The ground-state spin of Ni₉ as a gyroelongated square pyramid

All 9 sites are Ni²⁺ (s = 1). H = Σ J Sᵢ·Sⱼ over 20 bonds (model values, cm⁻¹):
J = 20 on 1–2, 1–4, 1–5, 1–6, 1–9, 2–3, 2–6, 2–7, 2–9, 3–4, 3–7, 3–8, 3–9, 4–5, 4–8, 4–9
J = −8 on 5–6, 5–8, 6–7, 7–8
Without diagonalizing, which total spin from 0 to 9 has the least energy E(S)? M is the total Sᶻ.

Bounds are rounded outwards (lower ones down, upper ones up) unless marked “about”. Differences and the percentage come from the printed bounds.

Lieb–Mattis fails on the loop 1–2–6–1, with its 3 antiferromagnetic bonds. A best collinear state turns 5…9 down and frustrates 1–2, 1–4, 2–3, 3–4, for an energy −352 + 2×80 = −192 and |M| = 1.

S(A) sums the spins on the sites A, and a ⊗ b → c gives the sizes of two spins and of their sum. In a coupled state Sᵢ acts as gᵢS(A) (projection theorem), with g = 1 at first. Joining A to B adds the energy K times the product S(A)·S(B), where K = Σ J gᵢgⱼ over the bonds between them:
  Align S(2,3) to 2: g = 1/2, inner bonds 20×1 = 20.
  Align S(5,6,9) to 3: g = 1/3, inner bonds −8×1 = −8.
  S₁ with S(5,6,9), 1 ⊗ 3 → 2: product (6 − 2 − 12)/2 = −4, K = 3×20×(1/3) = 20, energy −80; g scales by (2 − 4)/6 = −1/3 and 4/3.
  S(1,5,6,9) with S₈, 2 ⊗ 1 → 3: product (12 − 6 − 2)/2 = 2, K = −8×(4/9) = −32/9, energy −64/9; g scales by (6 + 2)/12 = 2/3 and 1/3.
  S(1,5,6,8,9) with S₄, 3 ⊗ 1 → 2: product (6 − 12 − 2)/2 = −4, K = 20×(−2/9) + 2×20×(8/27) + 20×(1/3) = 380/27, energy −1520/27; g scales by (12 − 4)/6 = 4/3 and −1/3.
  S(1,4,5,6,8,9) with S₇, 2 ⊗ 1 → 3: product (12 − 6 − 2)/2 = 2, K = −8×(32/81) − 8×(4/9) = −544/81, energy −1088/81; g scales by (6 + 2)/12 = 2/3 and 1/3.
  S(1,4…9) with S(2,3), 3 ⊗ 2 → 1: product (2 − 12 − 6)/2 = −8, K = 20×(−16/81)×(1/2) + 20×(−2/9)×(1/2) + 3×20×(64/243)×(1/2) + 2×20×(1/3)×(1/2) + 20×(8/27)×(1/2) = 40/3, energy −320/3.
So min E ≤ 20 − 8 − 80 − 64/9 − 1520/27 − 1088/81 − 320/3 = −20372/81, with S = 1. A matrix-product state certifies E(1) ≤ −267.04. Any sector with a lower bound above that is out.

Split H − 80M into solvable pieces, whose minima add up to a lower bound. M′ is a piece's own M:
  −8 S₅·S₆ is least at 1 ⊗ 1 → 2: 8×(−1) = −8; likewise S₅·S₈, S₆·S₇ and S₇·S₈
  4 S₁·S(5,6) − 12M′ is least at 1 ⊗ 2 → 2: 4×(−1) − 12×2 = −28; likewise S₂·S(6,7), S₃·S(7,8) and S₄·S(5,8)
  4 S₁·S(5,6,9) − 12M′ is least at 1 ⊗ 3 → 2: 4×(−4) − 12×2 = −40; likewise S₂·S(6,7,9), S₃·S(7,8,9) and S₄·S(5,8,9)
  6 S(1,2,6)² − 20M′ is least at spin 1: 6×2 − 20×1 = −8; likewise S(1,4,5)², S(2,3,7)² and S(3,4,8)²
  4 S(1,2,9)² − 8M′ is least at spin 0: 4×0 − 8×0 = 0; likewise S(1,4,9)², S(2,3,9)² and S(3,4,9)²
Bonds in several pieces get their full J: 12 + 8 = 20 on 1–2; 12 + 2×4 = 20 on 1–5; 2×8 + 4 = 20 on 1–9 (and bonds equivalent by symmetry). The pieces' fields total 2×20 + 2×12 + 2×8 = 80 on 1, 2, 3, 4; 20 + 4×12 = 68 on 5, 6, 7, 8; 4×12 + 4×8 = 80 on 9. The field missing on single spins costs at most 4×12×1 = 48. Subtract the squares' s(s+1) terms, 240. The sum is −4×8 − 4×28 − 4×40 − 4×8 − 48 − 240 = −624, so at M = S, E(S) ≥ −624 + 80S. That reaches −267.04 at S ≈ 4.46, and excludes S ≥ 5.

A moment bound minimizes ⟨H⟩ requiring only ⟨O†O⟩ ≥ 0 for spin polynomials O of a given degree (at degree 3, scalars and vectors on connected sites), and that S² acts as S(S+1) in the moments used. Optimality adds two facts about a sector's lowest state: ⟨[H, Sᵢ·Sⱼ×Sₖ]⟩ = 0, and ⟨[O, [H, O]]⟩ ≥ 0 for O = Σ c Sᵢ·Sⱼ. Certified bounds on E(S) (costs are for S = 1), with a dash where one wasn't run:
S | multiplets | degree 1 (8 moments, <0.1 s) ≥ | degree 2 (113, <0.1 s) ≥ | + optimality (113, 0.2 s) ≥ | + degree 3 (864, 2 s) ≥ | trial ≤
0 | 232 | −303.66 | −236.58 | −235.76 | −229.08 | −225.95
1 | 603 | −384.01 | −269.93 | −269.34 | −267.25 | −267.04
2 | 750 | −402.57 | −271.61 | −270.45 | −265.33 | −264.81
3 | 672 | −399.96 | −253.60 | – | – | −247.39
4 | 468 | −376.99 | −216.46 | – | – | –
The spins not listed are already excluded.

Degree 1 removes none; degree 2 removes S = 0, 3 and 4; optimality removes none; degree 3 removes S = 2. E(1) is enclosed to 0.21 cm⁻¹ (0.079% of 267.04). So the ground state has S = 1, as the collinear state suggests. The lowest level of another spin lies between −265.33 + 267.04 = 1.71 and −264.81 + 267.25 = 2.44 cm⁻¹ higher. In H − hM, no higher spin crosses before h = 1.71 cm⁻¹, about 1.8 T at g = 2 (0.9337 cm⁻¹ per tesla).

Uncertified mean ⟨Sᶻᵢ⟩ at M = S = 1 in the last relaxation (trial state in brackets): −0.45 (−0.45) on {1,2,3,4}, 0.56 (0.56) on {5,6,7,8}, 0.53 (0.53) on {9}. Over all sites they add up to M, apart from rounding.